Sharing out the kinetic energy in H₈⁷⁺ as a piece of the square lattice

Nuclei 1–8, each of charge 1, are fixed in the xy plane at (0,0), (0,1), (1,1), (1,2), (2,0), (2,1), (3,1) and (3,2), in units of 0.6. An electron in ℝ³, at distances r₁, …, r₈ from them, has H = −½Δ − 1/r₁ − … − 1/r₈ in atomic units. How well do fragments of fewer than 8 nuclei bound its ground energy E from below?

Bounds are rounded outwards (lower ones down, upper ones up). Gaps, and the percentages of them closed, come from the printed bounds.

The point group C₂h makes the sites within {1,8}, {2,7}, {3,6} and {4,5} equivalent. The distances are
site | to 1 | to 2 | to 3 | to 4 | to 5 | to 6 | to 7 | to 8
1 | 0 | 0.6 | 0.849 | 1.34 | 1.2 | 1.34 | 1.90 | 2.16
2 | 0.6 | 0 | 0.6 | 0.849 | 1.34 | 1.2 | 1.8 | 1.90
3 | 0.849 | 0.6 | 0 | 0.6 | 0.849 | 0.6 | 1.2 | 1.34
4 | 1.34 | 0.849 | 0.6 | 0 | 1.34 | 0.849 | 1.34 | 1.2

If H is an average of Hamiltonians with charges on fewer sites, E is at least the average of their ground energies, since H's ground state is a trial state for each of these fragments. If each fragment's weight is shared among its images under C₂h, it's enough to match the total charges 2 on {1,8}, 2 on {2,7}, 2 on {3,6} and 2 on {4,5}. Single atoms do best with charge 8 each and the weights 1/4, 1/4, 1/4 and 1/4, which gives E ≥ −32. For more sites, a search with linear programs picks weights, and charges in steps of 0.5. Beyond pairs it skips some sets of sites, favouring the most spread out. Pairs are certified in spheroidal coordinates, larger fragments by Birman–Schwinger.

With nearest-neighbour pairs:
−½Δ − 4/r₁ − 4/r₂ (sites 0.6 apart) ≥ −16.22, weight 1/2
−½Δ − 4/r₃ − 4/r₄ (sites 0.6 apart) ≥ −16.22, weight 1/2
The charges add up: (1/2)(4) = 2 on {1,8}; (1/2)(4) = 2 on {2,7}; (1/2)(4) = 2 on {3,6}; (1/2)(4) = 2 on {4,5}. So E ≥ −(1/2)(16.22) − (1/2)(16.22) ≥ −16.22.

With all pairs:
−½Δ − 4/r₁ − 4/r₆ (sites 1.34 apart) ≥ −11.29, weight 1/2
−½Δ − 4/r₂ − 4/r₇ (sites 1.8 apart) ≥ −10.30, weight 1/4
−½Δ − 4/r₄ − 4/r₅ (sites 1.34 apart) ≥ −11.29, weight 1/4
The charges add up: (1/2)(4) = 2 on {1,8}; (1/4)(8) = 2 on {2,7}; (1/2)(4) = 2 on {3,6}; (1/4)(8) = 2 on {4,5}. So E ≥ −(1/2)(11.29) − (1/4)(10.30) − (1/4)(11.29) ≥ −11.05.

With triples:
−½Δ − 3/r₁ − 2.5/r₄ − 2.5/r₆ (sites 1.34, 1.34, 0.849 apart) ≥ −9.26, weight 48/121
−½Δ − 3.5/r₁ − 3/r₄ − 3/r₆ ≥ −11.76, weight 16/121
−½Δ − 3/r₁ − 2.5/r₄ − 3/r₇ (sites 1.34, 1.90, 1.34 apart) ≥ −8.49, weight 14/121
−½Δ − 2/r₂ − 2/r₃ − 3/r₇ (sites 0.6, 1.8, 1.2 apart) ≥ −7.84, weight 37/121
−½Δ − 2.5/r₂ − 3/r₄ − 3.5/r₅ (sites 0.849, 1.34, 1.34 apart) ≥ −10.92, weight 6/121
The charges add up: (48/121)(3) + (16/121)(3.5) + (14/121)(3) = 2 on {1,8}; (14/121)(3) + (37/121)(5) + (6/121)(2.5) = 2 on {2,7}; (48/121)(2.5) + (16/121)(3) + (37/121)(2) = 2 on {3,6}; (48/121)(2.5) + (16/121)(3) + (14/121)(2.5) + (6/121)(6.5) = 2 on {4,5}. So E ≥ −(48/121)(9.26) − (16/121)(11.76) − (14/121)(8.49) − (37/121)(7.84) − (6/121)(10.92) ≥ −9.15.

With quadruples:
−½Δ − 2/r₁ − 2/r₃ − 1.5/r₆ − 2/r₇ (sites 0.849, 1.34, 1.90, 0.6, 1.2, 0.6 apart) ≥ −8.69, weight 4/19
−½Δ − 2.5/r₁ − 2/r₄ − 2/r₆ − 1/r₇ (sites 1.34, 1.34, 1.90, 0.849, 1.34, 0.6 apart) ≥ −7.95, weight 4/19
−½Δ − 2.5/r₁ − 2/r₄ − 2/r₆ − 1.5/r₇ ≥ −8.57, weight 8/19
−½Δ − 2/r₂ − 2/r₄ − 2/r₅ − 2/r₇ (sites 0.849, 1.34, 1.8, 1.34, 1.34, 0.849 apart) ≥ −8.15, weight 1/19
−½Δ − 2.5/r₂ − 2.5/r₄ − 2.5/r₅ − 2.5/r₇ ≥ −10.86, weight 2/19
The charges add up: (4/19)(2) + (4/19)(2.5) + (8/19)(2.5) = 2 on {1,8}; (4/19)(2) + (4/19)(1) + (8/19)(1.5) + (1/19)(4) + (2/19)(5) = 2 on {2,7}; (4/19)(3.5) + (4/19)(2) + (8/19)(2) = 2 on {3,6}; (4/19)(2) + (8/19)(2) + (1/19)(4) + (2/19)(5) = 2 on {4,5}. So E ≥ −(4/19)(8.69) − (4/19)(7.95) − (8/19)(8.57) − (1/19)(8.15) − (2/19)(10.86) ≥ −8.69.

All 8 nuclei together, with 11 Sturmian shells each, give −8.2827 ≤ E ≤ −8.2776 in 1.5 s. Gaps are measured from −8.2776.
fragments | site sets tried | lower | gap/(−E) | previous gap closed | added time
atoms | 4 | −32 | 287% | – | –
nearest-neighbour pairs | 4 | −16.22 | 96% | 67% | 50 ms
all pairs | 16 | −11.05 | 33% | 65% | 0.3 s
triples | 15 | −9.15 | 11% | 69% | 19 s
quadruples | 12 | −8.69 | 5.0% | 53% | 29 s

By weight, the chosen pairs are 1.46 apart, against 1.12 over all 28 pairs. Searching again without one pair and its equivalents takes −11.05 to −11.29 for {4,5}, −11.19 for {1,6} and −11.14 for {2,7}. The pair bound lets each fragment choose its own state, with these uncertified moments:
state | ⟨−½Δ⟩ | ⟨1/r⟩ at 1,8 | ⟨1/r⟩ at 2,7 | ⟨1/r⟩ at 3,6 | ⟨1/r⟩ at 4,5
{1,6}, charges 4, 4 | 7.16 | 2.30 | – | 2.30 | –
{2,7}, charges 4, 4 | 7.65 | – | 2.24 | – | –
{4,5}, charges 4, 4 | 7.16 | – | – | – | 2.30
all 8 | 2.4 | 0.960 | 1.17 | 1.85 | 1.35
On average they pay 7.28 of kinetic energy for 18.3 of attraction, where the real state pays 2.4 for 10.7.

The nuclei repel by at least 29.36, so the −16.22 from nearest-neighbour pairs, unlike the atoms' bound, puts this geometry above −0.5, the energy of hydrogen and 7 distant bare nuclei.